One electron on the bare nuclei of C₅H₆OS (SMILES COc1cccs1)

The 13 nuclei of C₅H₆OS are fixed by this idealized Z-matrix, in bohr and degrees:
C1
O2 C1 2.7
C3 O2 2.55 C1 117
C4 C3 2.6 O2 132 C1 0
C5 C4 2.7 C3 113 O2 180
C6 C5 2.6 C4 112 C3 0
S7 C6 3.25 C5 112 C4 0
H8 C1 2.05 O2 108 C3 180
H9 C1 2.05 O2 111 C3 −60
H10 C1 2.05 O2 111 C3 60
H11 C4 2.05 C3 124 O2 0
H12 C5 2.05 C4 125 C3 180
H13 C6 2.05 C5 128 C4 180
One nonrelativistic electron in ℝ³ has H = −½Δ − Σ Zᵢ/rᵢ in atomic units. We enclose the deepest levels of this ion, C₅H₆OS⁵⁹⁺.

Bounds are rounded outwards (lower ones down, upper ones up). Percentages come from the printed numbers.

Near a nucleus Z, the other 12 attract by Φ + U₁ + U₂ + …, where the multipole Uₗ has the angular mean square (Mₗrˡ)²/(2l+1), so M₁ is the field. Its 1s level should be near e = −Z²/2 − Φ. Distances are shown rounded, but all sums use them unrounded.
S7: Φ = 6/7.48 + 8/4.98 + 6/3.27 + 2×6/4.86 + 6/3.25 + 1/8.84 + 2×1/8.14 + 2×1/6.84 + 1/4.63 ≈ 9.425, so e ≈ −137.425. The fields, 0.57 from C6, 0.56 from C3, 0.32 from O2, 0.25 from C4 and 8 more, combine to M₁ = 1.54; M₂ = 0.278 and M₃ = 0.088.

Cutting space into disjoint balls and their exterior, with Neumann conditions, lowers every level. For a nucleus alone in a ball of radius d, the slopes of hydrogen's regular s and p solutions at Zd give floors, in units of Z²: S (d = 0.9) has its first two levels above −0.501×256 and −0.127×256; O (d = 0.6) has no level under −0.509×64; C (d = 0.7) has no level under −0.522×36; H (d = 0.6) has no level under −2.557. In O2's ball the others attract by at most Σ Z/(distance − 0.6) ≈ 6/2.1 + 6/1.95 + 6/4.10 + 6/6.32 + 6/6.55 + 16/4.38 + 1/3.26 + 2×1/3.33 + 1/4.86 + 1/8.20 + 1/8.47, which rounds up to 14.3. The exterior's potential is harmonic, so it is lowest on some ball's surface. For each ball, here are that attraction, the floors under its first two levels, and the floor under the potential on its surface.
ball | others | first | second | surface
C1 | 13.4 | −32.2 | – | −22.0
O2 | 14.3 | −46.9 | – | −27.7
C3 | 19.7 | −38.5 | – | −28.3
C4 | 16.7 | −35.5 | – | −25.3
C5 | 15.4 | −34.2 | – | −24.0
C6 | 16.1 | −34.9 | – | −24.7
S7 | 12.0 | −140.3 | −44.6 | −29.8
H11 (the worst H) | 15.1 | −17.7 | – | −16.8
So at most one level lies under ρ = −46.9, set by O2's first level, and the ground energy is at least −140.3, against −1800 for the united atom. The balls tried give no ρ a full hartree above the 1s levels of C and O, so those aren't enclosed.

With that count, Temple's lower bound lies about σ²/(−46.9 − e) under the energy of a trial function with variance σ². A plain 1s has σ² ≈ M₁²/Z² + 9M₂²/2Z⁴ + 45M₃²/Z⁶. The factor 1 + Σ Uₗ(1/(lZ²) + r/((l+1)Z)), over l ≤ L, cancels those multipoles and gains about 9M₁²/4Z⁴ + 15M₂²/2Z⁶ + 525M₃²/8Z⁸.
S7: σ² ≈ 1.54²/256 + 0.278²/14564 + 0.088²/372827 ≈ 0.0093, and with every remainder bounded it is at most 0.0093, costing 0.0093/90.5 = 0.00010. Polarizing gains 8.1×10⁻⁵ + 3.5×10⁻⁸ + 1.2×10⁻¹⁰, and leaves σ² ≤ 5.8×10⁻⁶, 7.0×10⁻⁸, 4.8×10⁻⁸ for L = 1, 2, 3.

Temple's and Ritz's bounds take 0.1 s of interval arithmetic. The table has the level's enclosure without polarization, its widths before rounding as L grows, and the best enclosure.
level | near | L=0 | widths at L=1, 2, 3 | best | width/Φ
1 | S7 | [−137.42555, −137.42543] | 6×10⁻⁸, 7×10⁻¹⁰, 5×10⁻¹⁰ | [−137.425520215, −137.425520214] | 1×10⁻⁸%

To more digits S7's e is in [−137.4254387, −137.4254386], so level 1 lies between 8.15×10⁻⁵ and 8.17×10⁻⁵ below it. The balls' −140.3 was 2.1% too low.